Boundary terms in a cluster bound for the Kondo lattice model on the cubic lattice of columnar dimers at n = 5/8

Spin-½ electrons move on an infinite three-dimensional lattice with sites A and B in each cell. Each site i also has a localized spin ½, labelled i′. Each cell's bonds, with the far end's cell offset in brackets, are of three types:
  α (dimers): A–B, with t = 1
  β (between dimers): B–A(1,0,0), with t = 0.7
  γ (between dimers): A–A(0,1,0), B–B(0,1,0), A–A(0,0,1), B–B(0,0,1), with t = 0.7
Each site has six bonds.

  H = −Σ_bonds t T_ij + Σ_sites J_K S_i·S_i′,

with T_ij = Σ_σ (c†_iσ c_jσ + h.c.), n_i = n_i↑ + n_i↓ and S_i the spin at i. Here J_K = −4. There are n = 5/8 electrons per site, or 5/4 per cell, and e is the ground-state energy per site.

Take the cluster A000 B000 B001 A100, with sites numbered 1 to 4 in that order. Sites are named by position, so B100 is site B of cell (1,0,0). Which equalities between the means of equivalent operators raise its lower bound on e most, starting from equal weights?

Bounds are rounded outwards (lower ones down, upper ones up), and a tiny safety margin can shift even round values. Gaps and percentages come from the printed numbers.

Averaging a ground state over the lattice's symmetries keeps its energy and gives equivalent terms equal means. All sites are equivalent. So if a cluster operator h has the same total coefficient, for each type of term, as one cell of H − μ Σ n_i, then 2e − 1.25μ = ⟨h⟩, which is at least the lowest level λ of h over all sectors of particle number and Sᶻ. Each bound has its own best μ, and a cluster's means refer to a mixture of the lowest states of h with the right density. The cluster has the bonds α 12, β 24, γ 23. Equal weights give
  h = −T_12 − 0.7 T_24 − 2.8 T_23 − 2(S_1·S_1′ + S_2·S_2′ + S_3·S_3′ + S_4·S_4′) − μ[0.5(n_1 + n_2 + n_3 + n_4)],
and e ≥ −3.2806 at μ ≈ −0.98. The largest sector has 346 states. Some of the means that should agree are (uncertified)
  S_1·S_1′ 0.050, S_2·S_2′ 0.073, S_3·S_3′ 0.081, S_4·S_4′ 0.097;
  n_1 0.252, n_2 0.987, n_3 0.846, n_4 0.416.

Upper bounds come from trial states. Uncorrelated sites, filled at random so as to minimize just the on-site terms, have energy −0.625. A Fermi sea among frozen local spins (hardly any net spin) gives e ≤ −1.5669. Separate rods holding 13/24 of the bonds, in matrix-product states of bond dimension 50, give e ≤ −1.3801. A gap is the distance from a lower bound to −1.5669, relative to the energy −0.625 + 1.5669 = 0.9419 gained over the uncorrelated sites.

If operators F and G are equivalent in the lattice, a multiple of F − G may be added to h, and the best one forces ⟨F⟩ = ⟨G⟩. We write d_i = n_i↑ n_i↓, X_ij = Σ_σ (c†_iσ c_jσ + h.c.) n_i,−σ and S_ij = ½ c†_i σ c_j + h.c. (σ being the Pauli matrices). For the five types of operator whose means disagree most, among simple ones on up to three orbitals, imposing just the most violated relation gives
  n_2 − n_1, with mean 0.735: e ≥ −3.1345;
  X_21 − X_12, with mean 0.242: e ≥ −3.2512;
  d_2 − d_4, with mean 0.226: e ≥ −3.1776;
  X_31 − X_13, with mean 0.186: e ≥ −3.2730;
  X_23 − X_32, with mean 0.139: e ≥ −3.2729.
Each step below makes such trials and keeps the best, reoptimizing all coefficients. An arrow is a translation, and ~ another symmetry.
step | F | G | their sites | ⟨F⟩, ⟨G⟩ before | both after | lower bound | its rise as a share of the starting gap
1 | n_2 | n_1 | B000 ~ A000 | 0.987, 0.252 | 0.763 | −3.1345 | 8.5%
2 | n_3 | n_4 | B001 ~ A100 | 0.908, 0.067 | 0.532 | −2.9260 | 12%
3 | n_1 | n_4 | A000 → A100 | 0.718, 0.532 | 0.625 | −2.8966 | 1.7%
4 | S_1′·S_12 | S_2′·S_12 | A000 B000 ~ B000 A000 | 0.084, −0.039 | 0.035 | −2.8792 | 1.0%
5 | S_4′·S_24 | S_2′·S_24 | A100 B000 ~ B000 A100 | 0.079, −0.070 | 0.024 | −2.8586 | 1.2%
6 | S_4·S_4′ | S_2·S_2′ | A100 ~ B000 | 0.127, 0.070 | 0.086 | −2.8226 | 2.1%
7 | S_1′·S_3 | S_1·S_3′ | A000 B001 ~ A000 B001 | −0.061, −0.182 | −0.059 | −2.8190 | 0.2%
8 | S_1′·S_2 | S_1·S_2′ | A000 B000 ~ A000 B000 | −0.091, −0.158 | −0.079 | −2.8146 | 0.3%
9 | S_1·S_1′ | S_3·S_3′ | A000 ~ B001 | 0.112, 0.079 | 0.096 | −2.8044 | 0.6%
10 | n_4 S_3·S_4′ | n_3 S_3′·S_4 | A100 B001 ~ B001 A100 | 0.004, −0.037 | −0.010 | −2.8038 | 0.04%
11 | S_3′·S_23 | S_2′·S_23 | B001 B000 ~ B000 B001 | 0.115, 0.094 | 0.109 | −2.8021 | 0.1%
12 | n_4 S_2·S_4′ | n_2 S_2′·S_4 | A100 B000 ~ B000 A100 | −0.016, −0.051 | −0.025 | −2.8012 | 0.1%
13 | S_2′·S_3 | S_2·S_3′ | B000 B001 ~ B000 B001 | 0.017, 0.004 | 0.012 | −2.8000 | 0.1%
14 | n_4 S_3′·S_4′ | n_3 S_3′·S_4′ | A100 B001 ~ B001 A100 | 0.013, −0.065 | −0.0001 | −2.7997 | 0.02%
15 | d_2 | d_4 | B000 ~ A100 | 0.080, 0.068 | 0.080 | −2.7994 | 0.02%

At step 6 the largest mismatch, 0.072 between S_1′·S_3 and S_1·S_3′, would have gained 0.0023, against 0.0360 for the one kept. Steps 4, 5, 7, 8, 10, 11, 12, 13, 14 and 15 bring in operators that h did not contain. Rounded to three decimals, the final certificate, at μ = −2.405, adds to h
  1.723(n_2 − n_1) + 0.589(n_3 − n_4) + 0.601(n_1 − n_4) + 0.13(S_1′·S_12 − S_2′·S_12) + 0.044(S_4′·S_24 − S_2′·S_24) + 1.934(S_4·S_4′ − S_2·S_2′) + 0.155(S_1′·S_3 − S_1·S_3′) + 0.137(S_1′·S_2 − S_1·S_2′) + 1.554(S_1·S_1′ − S_3·S_3′) − 0.008(n_4 S_3·S_4′ − n_3 S_3′·S_4) + 0.738(S_3′·S_23 − S_2′·S_23) + 0.069(n_4 S_2·S_4′ − n_2 S_2′·S_4) + 0.379(S_2′·S_3 − S_2·S_3′) + 0.02(n_4 S_3′·S_4′ − n_3 S_3′·S_4′) + 0.055(d_2 − d_4).
With 0, 1, 2, … electrons the lowest levels are about 0.00, −1.86, −2.593, −2.593, −2.592, −2.33, −1.81, 3.18, 9.62. The proved minimum gives e ≥ [−2.5926 − 2.405 × 1.25]/2 ≥ −2.7995. A separate certificate, not shown, has less rounded coefficients, and its own minimum over all particle numbers gives −2.7994.

Optimizing the weights of H's terms imposes 6 relations and gives −2.8026. Whole families (on any orbitals, primed or not) add to that:
family | more relations | lower bound | share of that gap closed
+ n_k S_i·S_j | 15 | −2.8000 | 0.2%
+ S_k·S_ij | 5 | −2.8008 | 0.1%
+ S_i·S_j | 5 | −2.8011 | 0.1%
+ X_ij | 5 | −2.8019 | 0.1%
+ the families on up to two orbitals together | 18 | −2.8001 | 0.2%
+ the families on up to three orbitals together | 53 | −2.7970 | 0.5%
The single families' largest mismatches at the optimized weights are n_4 S_2′·S_4′ 0.042 against n_2 S_2′·S_4′ −0.017; S_1′·S_13 0.039 against S_3′·S_13 0.001; S_3·S_4′ −0.004 against S_3′·S_4 −0.033; X_21 0.314 against X_12 0.296.
The families d_k S_i·S_j, n_i d_j and d_i, with 23 relations in all, gain next to nothing alone and have no row. The last row took 5 s from a warm start, and the 15 chosen relations reach 99.5% of its gain over their starting point.

The gap 1.2301 of the best bound splits among the terms of H by the difference of their uncertified means:
term | coefficient per site | mean in the bound | in the best trial state | part of the gap
S_i·S_i′ | −4 | 0.0855 | 0.0952 | −0.039
T_ij on α bonds | −0.5 | 1.0092 | 0.7156 | 0.147
T_ij on β bonds | −0.35 | 0.7413 | 0.4141 | 0.115
T_ij on γ bonds | −1.4 | 1.2077 | 0.4881 | 1.007

Result: −2.7970 ≤ e ≤ −1.5669, a gap of 131%. The lower bound comes from adding the families on up to three orbitals together, by a separate certificate that is not shown.